Ground-state bootstrap of two coupled Kerr oscillators with two-photon driving

Bosonic modes a and b have, with no cut-off on the number of quanta,
  H = a†²a² − 2a†a + b†²b² − 2(b†² + b²) + 0.25(a†b + b†a) + 0.25(a†b†a + a†ab).
Bound its lowest eigenvalue E₀ on both sides.

Bounds, including derived ones, are rounded outwards (lower ones down, upper ones up). Widths and growth factors come from the printed numbers, and keep two significant digits.

Means are taken in a ground state, averaged over complex conjugation, so they are real. The equations of motion are
  [a, H] = 2a†a² + 0.25b†a + 0.25ab − 2a + 0.25b
  [b, H] = 2b†b² + 0.25a†a + 0.25a − 4b†
Stationarity, ⟨[O, H]⟩ = 0, gives
  O = a: 2⟨a†a²⟩ + 0.25⟨ab⟩ + 0.25⟨b†a⟩ − 2⟨a⟩ + 0.25⟨b⟩ = 0
  O = b: 2⟨b†b²⟩ + 0.25⟨a†a⟩ + 0.25⟨a⟩ − 4⟨b⟩ = 0
  O = a²: 4⟨a†a³⟩ + 0.5⟨a²b⟩ + 0.5⟨b†a²⟩ − 2⟨a²⟩ + 0.5⟨ab⟩ = 0
  O = a†b: −2⟨a†b†a²⟩ + 2⟨b†²ab⟩ + 0.25⟨a†a²⟩ − 0.25⟨b†ab⟩ − 0.25⟨b†²a⟩ + 0.25⟨a†a⟩ − 4⟨ab⟩ + 2⟨b†a⟩ − 0.25⟨b†b⟩ = 0
  O = ab: 2⟨a†a²b⟩ + 2⟨b†ab²⟩ + 0.25⟨a†a²⟩ + 0.25⟨ab²⟩ + 0.25⟨b†ab⟩ + 0.25⟨a²⟩ − 2⟨ab⟩ − 4⟨b†a⟩ + 0.25⟨b²⟩ + 0.25⟨a⟩ = 0
No operator lowers the ground energy, so ⟨O†[H, O]⟩ ≥ 0:
  O = a: −2⟨a†²a²⟩ − 0.5⟨a†ab⟩ + 2⟨a†a⟩ − 0.25⟨b†a⟩ ≥ 0
  O = a†: 2⟨a†²a²⟩ + 0.5⟨a†ab⟩ + 2⟨a†a⟩ + 0.25⟨b†a⟩ + 0.5⟨b⟩ − 2 ≥ 0
  O = b: −2⟨b†²b²⟩ − 0.25⟨a†ab⟩ − 0.25⟨b†a⟩ + 4⟨b²⟩ ≥ 0
  O = b†: 2⟨b†²b²⟩ + 0.25⟨a†ab⟩ + 0.25⟨b†a⟩ − 4⟨b²⟩ + 4⟨b†b⟩ ≥ 0
  O = a†a: −0.25⟨b†a⟩ ≥ 0
  O = a†b: 2⟨a†²b†a²b⟩ − 2⟨a†b†²ab²⟩ − 0.25⟨a†²a²b⟩ + 0.5⟨a†b†ab²⟩ − 0.25⟨a†b†a²⟩ + 4⟨a†ab²⟩ + 2⟨a†b†ab⟩ + 0.25⟨b†²ab⟩ − 2⟨b†²b²⟩ − 0.5⟨a†ab⟩ + 0.5⟨b†b²⟩ − 0.25⟨b†a⟩ + 4⟨b²⟩ − 2⟨b†b⟩ ≥ 0

For a short certificate, H equals −8.14 + v†Gv, where the positive pivots of G's Gaussian elimination show that it is a sum of squares:
  v = (b², b†b, a†a, b, a, b†, a†, 1), G = [0.8619, 0, 0, 0.0256, 0, 0, 0, −1.887; 0, 0.1381, 0, −0.1526, −0.01585, 0.127, 0.01585, −0.3763; 0, 0, 1, 0.2676, 0.2004, −0.0176, −0.2004, −1.599; 0.0256, −0.1526, 0.2676, 0.4904, 0.2221, −0.113, −0.00229, 0.1595; 0, −0.01585, 0.2004, 0.2221, 0.13532, 0.00229, 0, −0.1398; 0, 0.127, −0.0176, −0.113, 0.00229, 0.1241, 0.0279, −0.2865; 0, 0.01585, −0.2004, −0.00229, 0, 0.0279, 0.06268, 0.3402; −1.887, −0.3763, −1.599, 0.1595, −0.1398, −0.2865, 0.3402, 7.95322], pivots ≈ 0.86, 0.14, 1.0, 0.25, 0.0020, 0.0024, 0.0014, 0.029
So E₀ ≥ −8.14.

By themselves, squares O†O with O above degree 2 add nothing, since their leading terms can't cancel. They count in the rows that impose both ⟨O†O⟩ ≥ 0 and ⟨O†[H, O]⟩ ≥ 0. The table has the least and greatest ⟨H⟩ that the constraints allow, for all O up to a degree, from exactly checked semidefinite duals. The width between them is relative to 1.21, the best upper bound's gain over the best coherent state, whose energy is about −6.732.

constraints | free moments | lower | upper | width | seconds
squares only | 37 | −7.965 | none | — | 0.05
both, degree 2 | 52 | −7.962 | −2.77 | 4.3 | 0.2
both, degree 3 | 121 | −7.941217 | −5.62 | 1.9 | 2
both, degree 4 | 229 | −7.94114347 | −7.44 | 0.41 | 29

A trial state with 30 oscillator states a mode gives E₀ ≤ −7.94114346. With constraints left out at degree 3, each bound's distance from the opposite end of the best interval, [−7.94114347, −7.94114346], grows by the factor in brackets:

restriction | lower | upper
O above degree 2 only annihilates | −7.9504 (×130) | −4.85 (×1.3)
O above degree 2 has at most one creation operator | −7.9482 (×96) | −5.13 (×1.2)
no O above degree 2 mixes modes | −7.94214 (×14) | −5.53 (×1.0)
⟨O†[H, O]⟩ ≥ 0 only to degree 2, stationarity kept | −7.9462 (×69) | −5.24 (×1.2)
⟨O†O⟩ only to degree 2 | −7.9496 (×110) | −5.17 (×1.2)

With ⟨H⟩ at most the trial state's energy, the constraints bound other means, beside uncertified values.

mean of | certified at degree 3 | an optimum with squares only
a†a | [1.9808, 1.9828] | 1.96
b†b | [2.28166, 2.28247] | 2.29
a†²a² | [2.2158, 2.2212] | 2.13
a† + a | [2.0247, 2.0289] | 2.01
a†² + a² | [1.0363, 1.0381] | 0.86
a†b + b†a | [−3.0944, −3.0884] | −3.09
a†b† + ab | [−3.0601, −3.0538] | −3.04
a†b†ab | [4.5055, 4.5100] | 4.47

The best coherent state, rounded to a = 1.2 and b = −1.5, gives E₀ ≤ −6.723. The ratio ⟨a†²a²⟩/⟨a†a⟩² is in [0.5636, 0.5662], so the number distribution is narrower than Poisson's. The covariance of a†a and b†b is negative, in [−0.021, −0.009].